A local energy with a node for a quartic potential on the half-line

A particle on the half-line x > 0, with ψ(0) = 0, has H = −d²/dx² + V with V = x⁴ (ħ²/2m = 1). E₀ < E₁ < … are its levels. Bound the excited level E₁.

Bounds are rounded outwards (lower ones down, upper ones up). Gaps and percentages come from the rounded numbers as printed.

Writing ψ = xf(x) makes f a radial function in 3 dimensions, with ∇²f = f″ + 2f′/x and weight x².

Let ξ = P exp(−∫W dx) have one node in x > 0. States that vanish at ξ's node form a subspace of codimension one, on which Barta's argument works on each side, so E₁ ≥ inf U with U = Hξ/ξ = V + div W − W² + (2WP′ − ∇²P)/P and div W = W′ + 2W/x. W is chosen to cancel the pole, and primes mean d/dx.

Take P = x² − 3/4 and W = 2x. Then
  2WP′ − ∇²P = 8x² − 6 = 8(x² − 3/4)
  V + div W − W² = x⁴ − 4x² + 6
  U = x⁴ − 4x² + 14
  U − 10 = x⁴ − 4x² + 4 = (x² − 2)² ≥ 0
so E₁ ≥ 10.

Upper bound. The eigenvalues of H on any two-dimensional subspace, its Ritz values, lie above E₀ and E₁ in turn. Take φ = e^(−x²) and the orthogonal χ = (x² − 3/4)φ. Matrix elements are taken as (g, Hh) = ∫(g′h′ + Vgh). Averaging over the normalized φ², ⟨xⁿ⁺²⟩/⟨xⁿ⟩ = (n + 3)/4, so ⟨x²⟩ = 3/4, ⟨x⁴⟩ = 15/16, ⟨x⁶⟩ = 105/64 and ⟨x⁸⟩ = 945/256. Then
  (φ, Hφ) = ⟨x⁴ + 4x²⟩ = 15/16 + 3 = 63/16
  (φ, Hχ) = ⟨x⁶ + 13x⁴/4 − 7x²⟩ = 105/64 + 195/64 − 21/4 = −9/16
  (χ, Hχ) = ⟨x⁸ + 5x⁶/2 − 215x⁴/16 + 49x²/4⟩ = 945/256 + 525/128 − 3225/256 + 147/16 = 561/128
  ‖χ‖² = ⟨x⁴ − 3x²/2 + 9/16⟩ = 15/16 − 9/8 + 9/16 = 3/8
The Ritz values solve (E − 63/16)(E − 187/16) = 27/32, so E₀ ≤ 125/16 − √((31/8)² + 27/32) = 125/16 − √1015/8 < 3.84 and E₁ ≤ 125/16 + √((31/8)² + 27/32) = 125/16 + √1015/8 < 11.80.

So 10.00 ≤ E₁ ≤ 11.80, a gap of 23% of the spacing E₁ − E₀ (7.85). Numerically (uncertified) E₁ ≈ 11.645. On the same scale the lower bound misses it by 21%, and the upper by 2.0%.